Finite-size gap criteria for an AKLT chain with biaxial anisotropy

On an infinite chain with the Cartesian spin-1 states |x⟩, |y⟩, |z⟩, Ω has amplitudes ⋯A(s₁)A(s₂)⋯, where
A(x) = [[0,1], [1,0]]
A(y) = [[0,4], [−4,0]]
A(z) = [[5,0], [0,−5]]
In H = Σhᵢ, each h projects 2 adjacent sites on the kernel of their density matrix in Ω. Bound the bulk gap Δ.

All bounds are rounded outwards (lower ones down, upper ones up). The percentage width comes from the printed bounds, as does the factor after “at least”, which is rounded down.

The entries of A(s₁)A(s₂) give the 2-site states that occur in Ω:
(1,1): |xx⟩ − 4|xy⟩ + 4|yx⟩ − 16|yy⟩ + 25|zz⟩
(1,2): −5|xz⟩ − 20|yz⟩ + 5|zx⟩ + 20|zy⟩
(2,1): 5|xz⟩ − 20|yz⟩ − 5|zx⟩ + 20|zy⟩
(2,2): |xx⟩ + 4|xy⟩ − 4|yx⟩ − 16|yy⟩ + 25|zz⟩
They span 4 of 9 dimensions. Products of length 2 span all 2×2 matrices and 3 sites have exactly 4 zero-energy states. So on any longer stretch those differ only by their end indices, and Ω is the infinite chain's only one. The range of h is the orthogonal complement, spanned by these vectors:
2|xx⟩ − 3|yy⟩ − 2|zz⟩; 7|xx⟩ + 2|yy⟩ + |zz⟩
|xy⟩ + |yx⟩
|xz⟩ + |zx⟩
|yz⟩ + |zy⟩

H² is H plus anticommutators, and only those of overlapping terms can be negative. Projectors obey {h₁,h₂} ≥ −c(h₁ + h₂), where c² is the largest eigenvalue x < 1 of h₁h₂. Its distinct blocks with such an x above 0:
On the 7 states connected to |xxx⟩ h₁ and h₂ have ranks 4 and 4; (194481x − 48400)(4x − 1)(x − 1)² = 0; x = 1/4
On the 7 states connected to |xxy⟩ h₁ and h₂ have ranks 4 and 4; (777924x − 34225)(4x − 1)(x − 1)² = 0; x = 1/4
On the 7 states connected to |xxz⟩ h₁ and h₂ have ranks 4 and 4; (194481x − 8464)(4x − 1)(x − 1)² = 0; x = 1/4
On the 6 states connected to |xyz⟩ h₁ and h₂ have ranks 3 and 3; (4x − 1)²(x − 1) = 0; x = 1/4
So c ≤ 1/2: H² ≥ (1 − 2c)H just fails.

Finite-size criteria. Let εₘ be the least nonzero level of m consecutive terms. Here ε₂ ≥ 1/2, so for weights wⱼ the translates of (Σwⱼhⱼ)² sum to at least ε₂(Σwⱼ)²H/2, by Cauchy–Schwarz. That sum counts the products of terms n apart with weight qₙ = Σwⱼwⱼ₊ₙ. Compared with q₁H², it lacks only products of commuting terms, which are ≥ 0, and h² = h bounds its excess.
Knabe's flat weights: w = (1, 1), q = (2, 1), so H² + H ≥ (2²/2)·1/2H, which is empty unless ε₂ > 1/2.

The transfer map E(X) = ΣA(s)XA(s)ᵀ is [[25,17], [17,25]] on X₁₁,X₂₂ and [[−25,−15], [−15,−25]] on X₁₂,X₂₁. From (x + 40)(x + 10)(x − 8)(x − 42) = 0 its top eigenvalue is λ = 42, with left eigenvector L = diag(1, 1) and right R = diag(1, 1). The next in modulus is −40, so the correlation length is 20.5.

One site has density matrix [[1,0,0], [0,16,0], [0,0,25]]/42. A single mode Σₓe^(ikx)(Oₓ − ⟨O⟩)Ω is orthogonal to Ω, so Δ is at most its energy f/S, where f and S are the Fourier sums over all x of ⟨O₀†HOₓ⟩ and of the connected Cₓ = ⟨O₀†Oₓ⟩. Cₓ and S come from unrounded values. Leaving out each O that repeats a bound:
O | ⟨O⟩ | C₀, C₁, C₂ | f | k | S | Δ ≤
|x⟩⟨x| | 1/42 | 41/1764, 0, 0 | 0.024375 − 0.022110 cos k | 0 | 41/1764 | 0.0975
|x⟩⟨y| | 0 | 8/21, −4/441, −16/9261 | 75848/194481 − (19400/194481) cos k | 0 | 128/357 | 17/21
|x⟩⟨z| | 0 | 25/42, −25/1764, 0.00337 | 0.609 + 0.0992 cos k | π | 425/672 | 0.807
|y⟩⟨y| | 8/21 | 104/441, 0, 0 | 0.442 − 0.0298 cos k | 0 | 104/441 | 1.75
|y⟩⟨z| | 0 | 25/42, −100/441, 0.216 | 0.6904 + 0.01825 cos k | π | 425/42 | 0.0665
|z⟩⟨x| | 0 | 1/42, −25/1764, 0.00337 | 0.0179 − 0.0168 cos k | π | 41/672 | 0.569
|z⟩⟨y| | 0 | 8/21, −100/441, 0.216 | 0.2863 + 0.003908 cos k | π | 208/21 | 0.0286
|z⟩⟨z| | 25/42 | 425/1764, 0, 0 | 0.447 − 0.0345 cos k | 0 | 425/1764 | 1.72
Optimizing a plane wave of one tensor B that replaces the A's on 1, 2, 3, 4, 5 sites (8, 24, 72, 216, 648 parameters, 1 s) gives Δ ≤ 0.0011891, 0.0011891, 0.0011891, 0.0011891, 0.0011891 at k = π.

The lower bounds from each length follow, but no length makes a finite-size criterion positive. A semidefinite program also finds a γ for which H² − γH splits into positive m-term pieces and positive distant products, so Δ ≥ γ.
m | largest matrix | εₘ ≥ | unknowns in the program | γ | seconds
2 | 7 | 1/2 | 6 | none | <0.01
3 | 21 | 0.2935 | 78 | 0.000938 | 0.03
4 | 61 | 0.1918 | 780 | 0.001135 | 0.3
5 | 183 | 0.1349 | 7260 | 0.0011791 | 51
6 | 547 | 0.1000 | – | not run | 0.7

So 0.0011791 ≤ Δ ≤ 0.0011891, a width of 0.84% of the upper bound. The level ε₆ exceeds Δ by a factor of at least 84.

Multiplying A(x) by t and rebuilding h gives these brackets, from γ on 4 terms and B on 4 sites:
t | correlation length | Δ
1/3 | 184 | 0.0000140 to 0.0000147
1/2 | 82.0 | 0.0000709 to 0.0000744
1 | 20.5 | 0.00113 to 0.00119
2 | 5.11 | 0.0182 to 0.0189
3 | 2.24 | 0.0877 to 0.0901